Weighted clusters for the spin-1 Heisenberg model in a field on a six-coordinated trigonal net, J = (0.2, 1), h = 4

Spins 1 sit on an infinite six-coordinated trigonal net. Its 3D cell has six sites (A1 to A6), and A2(0,−1,0) is A2 shifted by (0,−1,0) cells. Each cell's 18 bonds form two symmetry classes:
class 1, J₁ = 0.2: A1–A3, A1–A5, A2–A4, A2–A6, A3–A5, A4–A6 (making triangles)
class 2, J₂ = 1: A1–A2, A1–A2(0,−1,0), A1–A4(0,−1,1), A1–A4(−1,−1,1), A2–A3(1,0,0), A2–A3(1,0,−1), A3–A6(0,−1,1), A3–A6(−1,−1,1), A4–A5(1,0,0), A4–A5(1,0,−1), A5–A6, A5–A6(0,−1,0) (making a connected net)
H = Σ J Sᵢ·Sⱼ − h Σ Sᶻᵢ counts each bond once, with h = 4 and ħ = 1. Bound the ground-state energy per site, e.

Bounds are rounded outwards (lower ones down, upper ones up), and a tiny safety margin can shift even round values. Gaps and percentages come from the printed numbers.

Let c₁, c₂ be the means of ⟨S·S⟩ over each class and m that of ⟨Sᶻ⟩ over the sites. Then e = 0.2 c₁ + 2c₂ − 4m. Let each bond take the field (10/11)|J| from each end. One bond has S·S = −2, −1, 1 at total spin 0, 1, 2, and its lowest levels there are −0.4, −21/55, −9/55 in class 1; −2, −21/11, −9/11 in class 2. Term by term, e ≥ −0.4 − 2 × 2 = −4.4000.

Any state bounds e from above. These repeat a unit along the given cell vectors, perhaps with commuting or disjoint gates on top, so that interval arithmetic can evaluate them on the infinite lattice.
optimized unit | repeated by | e ≤
six unentangled spins | (1,0,0) (0,1,0) (0,0,1) | −2.8 + 10⁻⁶
six spins with 18 commuting gates exp(−iθSᶻSᶻ), one a bond, in local axes | (1,0,0) (0,1,0) (0,0,1) | −2.9633
two 9-site clusters | (1,1,−3) (1,0,0) (0,1,0) | −2.9015
two 9-site clusters joined by six 3-site gates | (1,0,0) (1,−1,−1) (0,1,−2) | −2.9679

For Anderson's cluster bound, spread one cell's total couplings, 1.2 for c₁, 12 for c₂ and −24 for m, over the matching terms in a cluster, to make an operator W. Averaged over its symmetry copies, ⟨W⟩ = 6e in the ground state, so e ≥ λ/6 for its lowest eigenvalue λ. The weights can be tuned, and other terms added with weights that cancel over equivalent places, since neither changes that average. These are five of 38 clusters tried with tuned weights, each the best trade-off of bound and simplicity in its size range, except IV, picked as a weaker contrast:
I, a class-2 bond with two of its ten neighbours: A1, A2, A5, A4(0,−1,1)
II, a pentagon: A1, A2, A1(0,1,0), A4(−1,0,1), A5
III, a pentagon with two of its 17 neighbours: A1, A2, A3(1,0,−1), A6(0,−1,0), A5, A6, A2(0,−1,0)
IV, a class-1 bond with five of its nine neighbours: A1, A3, A5, A6(0,−1,1), A4(−1,−1,1), A4(0,−1,1), A6(−1,−1,1)
V, a pentagon with three of its 18 neighbours: A1, A2, A1(0,1,0), A4(−1,0,1), A5, A3, A6, A3(1,0,0)

The table has certified lower bounds on e, with the number of free weights in brackets. The gap is from a row's best bound to the best trial state's energy, relative to that energy's magnitude, 2.9679.
cluster | sites | bonds by class | equal weights | tuned weights | added one- and two-site terms | added three-site terms | gap | seconds
I | 4 | 1+2 | −5.1259 | −3.8065 (4) | −3.7664 (14) | none free | 27% | 0.2
II | 5 | 1+4 | −3.6429 | −3.4149 (7) | −3.3909 (29) | −3.3909 (33) | 14% | 0.5
III | 7 | 3+6 | −3.5793 | −3.3441 (6) | −3.3342 (26) | −3.3329 (54) | 12% | 2
IV | 7 | 5+4 | −4.7074 | −3.7581 (6) | −3.7129 (26) | −3.7121 (58) | 25% | 5
V | 8 | 4+6 | −4.2386 | −3.3172 (15) | not run | not run | 12% | 3
On V, tuned weights close 73% of the gap from −4.2386. The 5 sites of II beat the 7 of IV by 0.3212.

Number the sites of V from 1 to 8. Each row's terms share its weight evenly.
for | terms | equal weight | mean in a ground state of that W | tuned weight
c₁ | 1–5 | 0.3 | −0.094 | 0.8
c₁ | 1–6 | 0.3 | 0.863 | 0
c₁ | 2–7 | 0.3 | −0.407 | 0.4
c₁ | 5–6 | 0.3 | −0.311 | 0
c₂ | 1–2 | 2 | −1.272 | 1.8
c₂ | 2–3 | 2 | −1.366 | 3.2
c₂ | 2–8 | 2 | −1.260 | 1.3
c₂ | 3–4 | 2 | −0.167 | 2.8
c₂ | 4–5 | 2 | −1.636 | 2.2
c₂ | 5–7 | 2 | −1.022 | 0.7
m | 1 | −3 | 0.886 | −1.7
m | 2 | −3 | −0.597 | −6.6
m | 3 | −3 | 0.756 | −5.9
m | 4 | −3 | 0.439 | −5
m | 5 | −3 | −0.192 | −3.2
m | 6 | −3 | 0.995 | 0
m | 7 | −3 | 0.824 | −0.7
m | 8 | −3 | 0.889 | −0.9
Equal weights let m be −0.597 on site 2 but 0.995 on the equivalent site 6. Tuning gives these two terms the weights −6.6 and 0, and both means become 0.391 in a mixture of the tuned W's lowest states. For total Sᶻ = 2, 3, 4, 5, 6, W's lowest levels are −19.9115, −19.9115, −19.9115, −19.5333, −18.2826, and no other sector goes below the least of them. With these rounded weights, interval Cholesky factorization proves W ≥ −19.9115, so e ≥ −3.3186. The table's −3.3172 comes from a separate certificate, with the weights tuned to seven decimals.

The best lower bound is the table's entry for V with tuned weights, whose certificate isn't printed. So −3.3172 ≤ e ≤ −2.9679, which is 0.1679 to 0.5172 below the unentangled state's −2.8.
uncertified mean | optimum of cluster V | best trial state | difference × coefficient in e
c₁ | 0.1074 | 0.8836 | 0.1552
c₂ | −0.8877 | −0.6798 | 0.4158
m | 0.3908 | 0.4462 | −0.2216
The last column adds up to 0.3494, which differs from cluster V's gap of 0.3493 owing to rounding.

Retuning cluster III, without added terms, at other values of h gives these bounds, beside its uncertified means:
h | e ≥ | c₁ | c₂ | m
1 | −2.7919 | −0.13 | −1.37 | 0.04
2 | −2.8597 | 0.12 | −1.33 | 0.11
3 | −3.0497 | 0.28 | −1.17 | 0.26
5 | −3.7709 | 0.49 | −0.72 | 0.48
6 | −4.3298 | 0.59 | −0.35 | 0.62
8 | −5.8138 | 0.69 | 0.45 | 0.86
Used as a trial state at another h, the original ground state has energy e + (−m)(h − 4), which can't be below that row's bound. Since e ≤ −2.9679, h = 6 gives m ≤ (−4.3298 + 2.9679)/(−2) ≤ 0.681 and h = 1 gives m ≥ (−2.7919 + 2.9679)/3 ≥ 0.058.